Building the Kantorovich potential of five electrons on 10 sites of a square lattice

A finite lattice model has five electrons, at most one per site. The sites are A (2,0), B (0,1), C (1,1), D (2,1), E (0,2), F (1,2), G (2,2), H (0,3), J (1,3), K (2,3):

      A
  B C D
  E F G
  H J K

The Coulomb pair energy 120/r is rounded to w = 120, 85, 60, 54, 42, 40, 38, 33 at squared distances r² = 1, 2, 4, 5, 8, 9, 10, 13. The mean occupations are ρ = A 0.4, B 0.3, C 0.3, D 0.7, E 0.4, F 0.7, G 0.8, H 0.7, J 0.5, K 0.2. A plan is a mixture of configurations (lists of occupied sites) with these means, and V is the least mean repulsion of any plan. No quantum state with these occupations has less.

The pair energies are
   B   C   D   E   F   G   H   J   K
A 54  85 120  42  54  60  33  38  40
B    120  60 120  85  54  60  54  42
C        120  85 120  85  54  60  54
D             54  85 120  42  54  60
E                120  60 120  85  54
F                    120  85 120  85
G                         54  85 120
H                            120  60
J                                120

Given any potential u on the sites, call a configuration's repulsion minus its sum of u its net energy. If c is the lowest of the 252 net energies, averaging gives V ≥ c + Σ u_i ρ_i. Start from the Hartree potential Σ_{j≠i} w_ij ρ_j, rounded: u = A 278, B 328, C 419, D 348, E 385, F 423, G 362, H 300, J 381, K 366. The lowest is ACEJK, with c = 663 − 278 − 419 − 385 − 381 − 366 = −1166, so V ≥ −1166 + 1792.3 = 626.3.

If every lowest configuration has at most k electrons in a set S, but ρ(S) > k, raising u on S by δ gains δ(ρ(S) − k), until a fuller configuration ties. Each step scans many sets for an S with a large gain. It lists the configurations that are lowest, then one that ties with them soonest and its present net energy.
1. S = ADFGH has ρ = 3.3 but gets 1 from ACEJK. ACFHK has 3 there, at 670 − 278 − 419 − 423 − 300 − 366 = −1116, so δ = 50/2 = 25. Now u = (303, 328, 419, 373, 385, 448, 387, 325, 381, 366), c = −1191, V ≥ 683.8.
2. S = FGHJ has ρ = 2.7 but gets at most 2 from ACEJK, ACFHK. ACGHJ has 3 there, at 674 − 303 − 419 − 387 − 325 − 381 = −1141, so δ = 50. Now u = (303, 328, 419, 373, 385, 498, 437, 375, 431, 366), c = −1291, V ≥ 718.8.
3. S = DEGH has ρ = 2.6 but gets at most 2 from ACFHK, ACGHJ. AEFGH has 3 there, at 748 − 303 − 385 − 498 − 437 − 375 = −1250, so δ = 41. Now u = (303, 328, 419, 414, 426, 498, 478, 416, 431, 366), c = −1373, V ≥ 743.4.
4. S = ADFJK has ρ = 2.5 but gets 2 from ACGHJ, AEFGH. BDFHK has 3 there, at 664 − 328 − 414 − 498 − 416 − 366 = −1358, so δ = 15. Now u = (318, 328, 419, 429, 426, 513, 478, 416, 446, 381), c = −1403, V ≥ 750.9.
5. S = CDFJ has ρ = 2.2 but gets at most 2 from ACGHJ, AEFGH, BDFHK. DFGHJ has 3 there, at 885 − 429 − 513 − 478 − 416 − 446 = −1397, so δ = 6. Now u = (318, 328, 425, 435, 426, 519, 478, 416, 452, 381), c = −1415, V ≥ 752.1.
6. S = AD has ρ = 1.1 but gets 1 from ACGHJ, BDFHK, DFGHJ. ADFHK has 2 there, at 664 − 318 − 435 − 519 − 416 − 381 = −1405, so δ = 10. Now u = (328, 328, 425, 445, 426, 519, 478, 416, 452, 381), c = −1425, V ≥ 753.1.
7. S = ABDG has ρ = 2.2 but gets 2 from ACGHJ, ADFHK, BDFHK, DFGHJ. BDFGH has 3 there, at 765 − 328 − 445 − 519 − 478 − 416 = −1421, so δ = 4. Now u = (332, 332, 425, 449, 426, 519, 482, 416, 452, 381), c = −1433, V ≥ 753.9.
8. S = E has ρ = 0.4 but gets none from ACGHJ, ADFHK, BDFGH, BDFHK, DFGHJ. ACEGJ has 1 there, at 685 − 332 − 425 − 426 − 482 − 452 = −1432, so δ = 1. Now u = (332, 332, 425, 449, 427, 519, 482, 416, 452, 381), c = −1433, V ≥ 754.3.

The lowest configurations can now be mixed into ρ, and such a plan attains the bound:
probability | configuration | repulsion | sum of u
0.3 | ACEGJ | 85 + 42 + 60 + 38 + 85 + 85 + 60 + 60 + 85 + 85 = 685 | 2118
0.2 | BDFGH | 60 + 85 + 54 + 60 + 85 + 120 + 42 + 120 + 85 + 54 = 765 | 2198
0.2 | DFGHJ | 85 + 120 + 42 + 54 + 120 + 85 + 120 + 54 + 85 + 120 = 885 | 2318
0.1 | ADFHK | 120 + 54 + 33 + 40 + 85 + 42 + 60 + 85 + 85 + 60 = 664 | 2097
0.1 | BDFHK | 60 + 85 + 60 + 42 + 85 + 42 + 60 + 85 + 85 + 60 = 664 | 2097
0.1 | DEFGH | 54 + 85 + 120 + 42 + 120 + 60 + 120 + 120 + 85 + 54 = 860 | 2293
Hence V = 0.3·685 + 0.2·765 + 0.2·885 + 0.1·664 + 0.1·664 + 0.1·860 = 754.3, which is 141.63 below the mean field, Σ_{i<j} w_ij ρ_i ρ_j = 895.93. Relative to that 141.63, the gap was 90% initially, 25% after step 2, 2.4% after step 4, 0.85% after step 6 and 0.28% after step 7.

Since c doesn't depend on ρ, the same u is a tangent bound for every other density:
charge moved | tangent bound | exact | an optimal plan
0.1 from A to D | 754.3 + 0.1·117 = 766 | 766.6 | 0.2 ACEGJ + 0.2 BDFGH + 0.2 DFGHJ + 0.1 ADFHK + 0.1 BDFHK + 0.1 CDEGJ + 0.1 DEFGH
0.2 from C to A | 754.3 − 0.2·93 = 735.7 | 737.3 | 0.3 BDFGH + 0.2 ADFHK + 0.1 ACEGJ + 0.1 ADEGJ + 0.1 AEFGJ + 0.1 AFGHJ + 0.1 DEGHJ
0.3 from E to H | 754.3 − 0.3·11 = 751 | 751 | 0.3 ACGHJ + 0.2 BDFGH + 0.2 DFGHJ + 0.1 ADFHK + 0.1 BDFHK + 0.1 DEFGH
0.3 from G to C | 754.3 − 0.3·57 = 737.2 | 748.9 | 0.3 ACEGJ + 0.2 BDFGH + 0.2 CDFHJ + 0.1 ADEFH + 0.1 BDFHK + 0.1 CDFHK